Lower bounds from smaller clusters, for charges (+2, +2, −1, −1, −1) of masses (10, 3, 2, 2, 1)

Five point charges move in continuous three-dimensional space, with H = Σ pᵢ²/2mᵢ + Σᵢ<ⱼ qᵢqⱼ/rᵢⱼ and ħ = 1. Particles 1 to 5 have charges +2, +2, −1, −1, −1 and masses 10, 3, 2, 2, 1. E is the bottom of the spectrum, at zero total momentum, with identical particles symmetric in space. Labels such as 13 name groups of particles. Bound E by splitting H.

Bounds are rounded outwards (lower ones down, upper ones up), with each ν in the sums over pairs rounded down. Gaps, and percentages of them, come from the printed numbers.

If H is split into pieces, E is at least the sum of their ground energies. An attraction −g/r with kinetic energy νk²/2, where the momentum k is conjugate to the separation, has the ground energy −g²/(2ν). An isolated pair has ν = 1/mᵢ + 1/mⱼ:
attracting pairs | g | ν | energy alone
13, 14 | 2 | 0.6 | −10/3
15 | 2 | 1.1 | −20/11
23, 24 | 2 | 5/6 | −2.4
25 | 2 | 4/3 | −1.5

Drop the repulsions (12, 34, 35, 45) and divide each particle's kinetic energy equally among its attractions. Rounded down, the pairs get ν₁₃ = ν₁₄ = 0.2833; ν₁₅ = 8/15; ν₂₃ = ν₂₄ = 0.3611; ν₂₅ = 11/18, so E ≥ −½[2 × 4/0.2833 + 4/(8/15) + 2 × 4/0.3611 + 4/(11/18)] ≥ −32.220. Better, particle 1 gives 0.5 to 13 and 0.5 to 14; 2 gives 0.5 to 23 and 0.5 to 24; 3 gives 0.62 to 13 and 0.38 to 23; 4 gives 0.62 to 14 and 0.38 to 24; 5 gives 0.5 to 15 and 0.5 to 25. Then ν₁₃ = ν₁₄ = 0.36; ν₁₅ = ν₂₅ = 0.5; ν₂₃ = ν₂₄ = 0.3566, and E ≥ −½[2 × 4/0.36 + 2 × 4/0.5 + 2 × 4/0.3566] ≥ −30.329.

At zero total momentum p₁ can be eliminated, and any combination Σcₙpₙ with cⱼ − cᵢ = 1 (and c₁ = 0) is conjugate to the separation of i and j. A semidefinite program picks
k₁₃ = 0.338p₂ + p₃ + 0.174p₄ + 0.19p₅, ν₁₃ = 0.445
k₁₄ = 0.338p₂ + 0.174p₃ + p₄ + 0.19p₅, ν₁₄ = 0.445
k₁₅ = 0.165p₂ + 0.086p₃ + 0.086p₄ + p₅, ν₁₅ = 0.663
k₂₃ = −0.507p₂ + 0.493p₃ − 0.122p₄ − 0.132p₅, ν₂₃ = 0.516
k₂₄ = −0.507p₂ − 0.122p₃ + 0.493p₄ − 0.132p₅, ν₂₄ = 0.516
k₂₅ = −0.26p₂ − 0.059p₃ − 0.059p₄ + 0.74p₅, ν₂₅ = 0.704
To three decimals, Σνk² is 0.433p₂² + 0.599p₃² + 0.599p₄² + 1.099p₅² + 0.199p₂·p₃ + 0.199p₂·p₄ + 0.2p₂·p₅ + 0.2p₃·p₄ + 0.201p₃·p₅ + 0.201p₄·p₅, and twice the kinetic energy is 0.433p₂² + 0.6p₃² + 0.6p₄² + 1.1p₅² + 0.2p₂·p₃ + 0.2p₂·p₄ + 0.2p₂·p₅ + 0.2p₃·p₄ + 0.2p₃·p₅ + 0.2p₄·p₅. Unrounded, the latter minus the former is positive semidefinite. So E ≥ −½[2 × 4/0.445 + 4/0.663 + 2 × 4/0.516 + 4/0.704] ≥ −22.599.

A triple can also keep part of a repulsion. Each takes a positive part of the kinetic form, which fixes its three ν (rounded here, with their shares of the isolated values; the rest of each is spent in triples that lack that pair). Its energy is at least inf (hφ)/φ for its Hamiltonian h and any φ > 0 (Barta). Here log φ is a polynomial of 255 terms in compactified distances, and Bernstein expansions verify the infimum. With optimized shares:
134: potential −0.52/r₁₃ − 0.52/r₁₄ + 0.59/r₃₄, with ν₁₃ = 0.1331 (22%), ν₁₄ = 0.1331 (22%), ν₃₄ = 0.0315 (3.2%). Its pair 13 alone would have −1.016, and the triple is above −1.0268.
135 (and likewise 145): potential −0.36/r₁₃ − 0.5/r₁₅ + 0.5/r₃₅, with ν₁₃ = 0.1000 (17%), ν₁₅ = 0.1917 (17%), ν₃₅ = 0.0551 (3.7%). Its pair 15 alone would have −0.6521, and the triple is above −0.6586.
234: potential −0.34/r₂₃ − 0.34/r₂₄ + 0.41/r₃₄, with ν₂₃ = 0.1292 (16%), ν₂₄ = 0.1292 (16%), ν₃₄ = 0.0019 (0.19%). Its pair 23 alone would have −0.4474, and the triple is above −0.4501.
235 (and likewise 245): potential −0.36/r₂₃ − 0.47/r₂₅ + 0.5/r₃₅, with ν₂₃ = 0.1318 (16%), ν₂₅ = 0.2247 (17%), ν₃₅ = 0.0226 (1.5%). Its pair 25 alone would have −0.4915, and the triple is above −0.4966.
123 (and likewise 124): potential −1.12/r₁₃ − 1.3/r₂₃ + 1.48/r₁₂, with ν₁₃ = 0.3473 (58%), ν₂₃ = 0.4678 (56%), ν₁₂ = 0.0112 (2.6%). Its pair 13 alone would have −1.806, and the triple is above −1.8204.
125: potential −1/r₁₅ − 1.06/r₂₅ + 1.04/r₁₂, with ν₁₅ = 0.6074 (55%), ν₂₅ = 0.6712 (50%), ν₁₂ = 0.0047 (1.1%). Its pair 25 alone would have −0.8370, and the triple is above −0.9806.
So E ≥ −1.0268 − 2 × 0.6586 − 0.4501 − 2 × 0.4966 − 2 × 1.8204 − 0.9806 ≥ −8.409.

From above, 300 correlated Gaussians give E ≤ −6.624, in ball arithmetic. Relative to that energy:
pieces | E ≥ | gap | seconds
pairs, equal shares | −32.220 | 386% | –
pairs, tuned shares | −30.329 | 358% | –
pairs, mixed momenta | −22.599 | 241% | 0.03
triples | −8.409 | 27% | 120
Thus −8.409 ≤ E ≤ −6.624, from the row for triples. Triples close 89% of the gap that pairs leave.

The rest is uncertified. The triples' own trial energies add up to −8.337, so up to about 4.0% of their gap comes from bounding them, and the rest from the splitting. With the repulsions dropped, the best triples would give about −21.7. In the Gaussian state the repulsion is 3.88 (12), 1.32 (34) and 2.02 (35, 45), or 45% of the pairs' gap of 15.975. Each triple's mean in that state exceeds its bound. The last column is the loss, relative to |E|, of the best splitting without that triple and its copies.
triple | mean | excess, over all copies | loss without it
134 | −0.8481 | 0.1787 | 9.1%
135 (×2) | −0.4655 | 0.3862 | 8.3%
234 | −0.1710 | 0.2791 | 3.8%
235 (×2) | −0.2582 | 0.4768 | 8.1%
123 (×2) | −1.6807 | 0.2794 | 85%
125 | −0.7967 | 0.1839 | 17%

The relaxations' optimal ⟨1/r⟩, beside the Gaussian state's:
pairs | coupling | pairs' optimum | triples' optimum | Gaussians
12 | +4 | dropped | 0.78 | 0.970
13, 14 | −2 | 4.49 | 2.3 | 2.39
15 | −2 | 3.02 | 1.4 | 1.20
23, 24 | −2 | 3.88 | 1.7 | 1.49
25 | −2 | 2.84 | 1.3 | 1.27
34 | +1 | dropped | 0.60 | 1.32
35, 45 | +1 | dropped | 0.44 | 1.01